Quantum free energy of a quartic double well at T = 1

With ħ and Boltzmann's constant 1, H = p²/2 + V on the whole line, and V = x⁴ − 4x². Bound F = −T ln Z, where Z = tr e^(−H/T).

Bounds are rounded outwards (lower ones down, upper ones up), and the gaps between them come from the printed numbers, unless stated otherwise.

Take a Gaussian state centred at 5/4 with variances 3/20 in x and 9/5 in p. By Wick, ⟨x⁴⟩ ≈ 3.9152 and ⟨x²⟩ ≈ 1.7125, so ⟨H⟩ ≈ 0.9000 + 3.9152 − 6.8500 ≈ −2.0348. The variances' product is (n + ½)² = 27/100, and that Bose occupation n gives the entropy S = (n + 1)ln(n + 1) − n ln n ≈ 0.0969. Any state has ⟨H⟩ − TS ≥ F (Gibbs–Bogoliubov), so F ≤ −2.1317.

Oscillator states |n⟩ of frequency 7/2 about 5/4 have ⟨H⟩ ≈ 0.122449n² + 3.40816n − 2.10451, whose lowest values are −2.105, 1.426, 5.202, 9.222, 13.487. By Peierls's inequality their Boltzmann factors sum to at most Z, so all those with n ≤ 39 together give F ≤ −2.1340.

From below, V = (2/7)x² − 225/49 + P with P = (x² − 15/7)² ≥ 0. Dropping P lowers every level, and leaves a harmonic well with floor −225/49 and ω² = 4/7. The floor plus T ln(2 sinh(ω/2T)), about −4.59184 − 0.25611, gives F ≥ −4.8480.

Golden–Thompson, tr e^(A+B) ≤ tr e^A e^B, puts F above its classical value: Z ≤ √(T/2π) ∫e^(−V/T). The first factor is 0.39894, and interval arithmetic puts the integral at most 73.186, so F ≥ −3.3741. Keeping ω²x²/2 with the kinetic energy, for ω = 2/3, Mehler's kernel gives Z ≤ √(ω/(2π sinh(ω/T))) ∫exp((κx² − V)/T) with κ = ω²/2 − Tω tanh(ω/2T) ≈ 0.007880. The first factor is 0.38464, and with κ unrounded the integral is at most 74.254, so F ≥ −3.3521.

Jensen's inequality for paths about their centroid (Feynman–Hibbs) smears V with variance 1/(12T) = 1/12 into x⁴ − (7/2)x² − 5/16. The same formula then bounds Z from below, with an integral of at least 42.81, so F ≤ −2.8378. Binding paths to their centroid with frequency ω = 7/2 (Feynman–Kleinert) cuts the variance to v = (T/ω²)(u coth u − 1) ≈ 0.07012, where u = ω/2T, and adds T ln(sinh u/u) − ω²v/2 ≈ 0.0371. The potential is then about x⁴ − 3.579x² − 0.2286. Unrounded, it gives an integral of at least 44.626, so F ≤ −2.8793.

Another split, picked for its gap in a larger basis, is V = 3x² − 49/4 + P with P = (x² − 7/2)². Now keep P, and let Π project on the harmonic well's lowest states. The levels of ΠHΠ bound F from above. Replacing P by the smaller PΠ(ΠPΠ)⁻¹ΠP (Bazley–Fox) bounds it from below, and changes only finitely many harmonic levels, so the rest sum exactly. Gaps are relative to the estimated mean energy above V's minimum, Δ ≈ 1.99.
states | F ≥ | F ≤ | gap/Δ | time
2 | −6.459 | −0.727 | 288% | <0.01 s
4 | −3.446 | −2.324 | 56% | <0.01 s
6 | −2.917 | −2.854 | 3.2% | <0.01 s
8 | −2.907 | −2.876 | 1.6% | <0.01 s
12 | −2.8984 | −2.8971 | 0.065% | <0.01 s
16 | −2.898074 | −2.898036 | 0.0019% | <0.01 s
24 | −2.8980675 | −2.8980673 | 1.0×10⁻⁵% | <0.01 s
With 12 states the first levels lie in [−2.200, −2.198], [−2.1036, −2.1031], [0.369, 0.374], [1.572, 1.579], [3.64, 3.67]. With the first split, 12 states would leave an unrounded gap of 7.7% of Δ. That split's harmonic bound beats the first row's lower bound.

These are the bounds on F over a range of temperatures, with each simple method's parameters chosen anew.
T | harmonic: F ≥ | classical: F ≥ | Mehler: F ≥ | 24 states | Gaussian: F ≤ | Peierls: F ≤ | Hibbs: F ≤ | Kleinert: F ≤
4 | −10.349 | −7.203 | −7.178 | [−7.082, −7.081] | −5.730 | −6.307 | −7.079 | −7.080
2 | −6.429 | −4.237 | −4.213 | [−3.999, −3.998] | −2.708 | −3.213 | −3.987 | −3.993
1 | −4.848 | −3.375 | −3.353 | [−2.899, −2.898] | −2.131 | −2.134 | −2.837 | −2.879
1/2 | −4.233 | −3.321 | −3.299 | [−2.502, −2.501] | −2.104 | −2.104 | −2.241 | −2.464
1/4 | −4.018 | −3.484 | −3.462 | [−2.330, −2.329] | −2.104 | −2.104 | −1.583 | −2.280